Moment hierarchy for the spin-1/2 anisotropic XY model on the hyperkagome lattice, η = 0.5

Spins 1/2 with Pauli matrices X, Y, Z sit on the infinite hyperkagome lattice (corner-sharing triangles in three dimensions). Its 3D cell has six sites (A1 to A6), and A4(0,1,0) is A4 shifted by (0,1,0) cells. Each cell's twelve bonds are equivalent, with J = 1: A1–A2, A1–A3, A1–A4, A1–A5, A2–A4(0,1,0), A2–A5, A2–A6(1,1,0), A3–A4, A3–A5(0,0,1), A3–A6, A4–A6(1,0,0), A5–A6(0,0,−1).
H = Σ J (XᵢXⱼ + η YᵢYⱼ) counts each bond once, with η = 0.5. Bound the ground-state energy per site, e.

Bounds and proved ranges are rounded outwards (lower ends down, upper ends up), and a tiny safety margin can shift even round values. Gaps and percentages come from the printed numbers.

Let x be the mean of ⟨XX⟩ over the bonds and y that of ⟨YY⟩ over the bonds. Then e = 2x + y. Squares give a first bound. Products are symmetrized, so that anticommuting strings cancel, and a string outside H is bounded by ±1.
Call A1 site 0 and A2, A3, A4, A5 sites 1 to 4, with T₁ = X₀X₁+X₀X₂+X₀X₃+X₀X₄ and T₂ = Y₀Y₁+Y₀Y₂+Y₀Y₃+Y₀Y₄. For V = 4.01 + T₁ + 0.53 T₂,
  0 ≤ V² = 16.0801 + 8.02 T₁ + 4.2506 T₂ + T₁² + 1.06 T₁T₂ + 0.2809 T₂².
On average T₁ = 4x, T₂ = 4y, T₁² ≤ 12 + 4x, T₁T₂ ≤ 4 and T₂² ≤ 12 + 4y, so 36.08 x + 18.126 y ≥ −35.6909.
Multiplying by 0.05517 gives e ≥ −1.96907 + R, with the remainder R = 0.00947 x − 0.00002 y (rounded away from zero). Since x ≥ −1 and y ≤ 1, R ≥ −0.00949. So e ≥ −1.9786.

Any state bounds e from above. These repeat a unit along the given cell vectors, perhaps with commuting or disjoint gates on top, so that interval arithmetic can evaluate them on the infinite lattice.
optimized unit | repeated by | e ≤
six unentangled spins | (1,0,0) (0,1,0) (0,0,1) | −0.7777
six spins with 12 commuting gates exp(−iθSᶻSᶻ), one a bond, in local axes | (1,0,0) (0,1,0) (0,0,1) | −0.8350
one 12-site cluster | (1,1,0) (1,0,1) (0,1,1) | −0.8553
one 12-site cluster joined by three 4-site gates | (1,1,0) (1,0,1) (0,1,1) | −0.8810

The matrix ⟨P†Q⟩ over any list of operators is positive semidefinite in every state. A ground state averaged over symmetries keeps its energy, so entries can be equated under translations and 24 point operations, and many vanish or coincide by spin symmetries and time reversal. Optimizing over the remaining entries, or moments, is a semidefinite program, whose dual certificate is verified in interval arithmetic. The list is centred on A1, with 1 included, and reach is the sum of an operator's sites' distances from the centre, in bonds. For example, with A1, A2, A3, A4 as sites 0 to 3, the matrix's real part includes
P \ Q | X₀ | X₁ | X₂ | iZ₀Y₂ | iZ₀Y₃
X₀ | 1 | x | x | y | y
X₁ | x | 1 | ⟨X₁X₂⟩ | 0 | 0
X₂ | x | ⟨X₁X₂⟩ | 1 | −⟨Z₀Z₂⟩ | 0
iZ₀Y₂ | y | 0 | −⟨Z₀Z₂⟩ | 1 | y
iZ₀Y₃ | y | 0 | 0 | y | 1

rung | operators added (how many) | moments | e ≥ | relative gap to −0.8810 | uncertified x, y | seconds
1 | X, Y, Z to reach 1 (15); H's own bond strings to reach 1 (8) | 9 | −1.2036 | 37% | −0.44, −0.31 | <0.1
2 | X, Y, Z to reach 3 (87); H's own bond strings to reach 5 (68) | 310 | −1.0001 | 14% | −0.33, −0.33 | <0.1
3 | other Pauli strings on bonds to reach 3 (98) | 543 | −1.0001 | 14% | −0.33, −0.33 | 0.2
4 | products of spins two steps apart to reach 2 (108) | 1017 | −0.9927 | 13% | −0.33, −0.33 | 0.6
5 | three-spin products to reach 2 (162) | 1269 | −0.9710 | 10% | −0.33, −0.31 | 1
6 | H's own bond strings to reach 8 (180); other Pauli strings on bonds to reach 4 (126); products of spins two steps apart to reach 3 (180); three-spin products to reach 4 (594) | 6563 | −0.9602 | 9.0% | −0.33, −0.31 | 100
Three-spin products live on connected triples.

Starting from rung 5's −0.9710, each group of operators is either dropped or extended by one shell, and the extensions' gains were used to choose rung 6:
operators | e ≥ if dropped | next reach (how many) | moments | e ≥ if extended
X, Y, Z | −0.9736 | 4 (183) | 2223 | −0.9708
H's own bond strings | −0.9713 | 6 (84) | 1422 | −0.9697
other Pauli strings on bonds | −0.9775 | 4 (126) | 1461 | −0.9709
products of spins two steps apart | −0.9730 | 3 (180) | 1809 | −0.9670
three-spin products | −0.9927 | 3 (378) | 1605 | −0.9664
Dropping three-spin products costs most, 0.0217 or 24% of that rung's gap. Of the extensions that were run, that of three-spin products gains most, 0.0046 or 5.1% of that rung's gap.

Rung 6 raises the −1.9786 worked out above to −0.9602, with a separate certificate that isn't printed. So −0.9602 ≤ e ≤ −0.8810, which is 0.1033 to 0.1825 below the unentangled state's −0.7777. Diagonalizing 12 sites with periods (1,1,0) (1,0,1) (0,1,1) gives an uncertified −0.9349. Minimizing and maximizing a mean under rung 5 and e ≤ −0.8810 bounds it too.
symmetry-averaged mean | rung 6, uncertified | best trial state | proved range
x | −0.327 | −0.317 | −0.334 to −0.273
y | −0.306 | −0.248 | −0.334 to −0.214
XX on A1–A6 (2 steps) | 0.057 | not run | −0.380 to 0.690
XX on A1–A2(0,−1,0) (2 steps) | 0.057 | not run | −0.383 to 0.645
XX on A1–A2(0,0,1) (3 steps) | −0.050 | not run | −0.441 to 0.526
XX on A1–A2(−1,−1,0) (3 steps) | −0.028 | not run | −0.773 to 0.708
XX on A1–A1(1,0,0) (4 steps) | 0.060 | not run | not run

At other values of η, rung 5 and a state with commuting gates, its repeating unit and angles chosen afresh for each row, give these bounds, beside the rung's uncertified means:
η | e ≥ | e ≤ | relative gap | x | y | XX on A1–A6
−0.1 | −0.7537 | −0.6913 | 9.0% | −0.33 | 0.47 | 0.08
0.1 | −0.7257 | −0.6874 | 5.6% | −0.33 | −0.30 | 0.05
0.3 | −0.8468 | −0.7489 | 13% | −0.33 | −0.31 | 0.05
0.7 | −1.0974 | −0.9338 | 18% | −0.33 | −0.32 | 0.05
0.9 | −1.2253 | −1.0388 | 18% | −0.32 | −0.32 | 0.04
1.3 | −1.4840 | −1.2604 | 18% | −0.32 | −0.33 | 0.04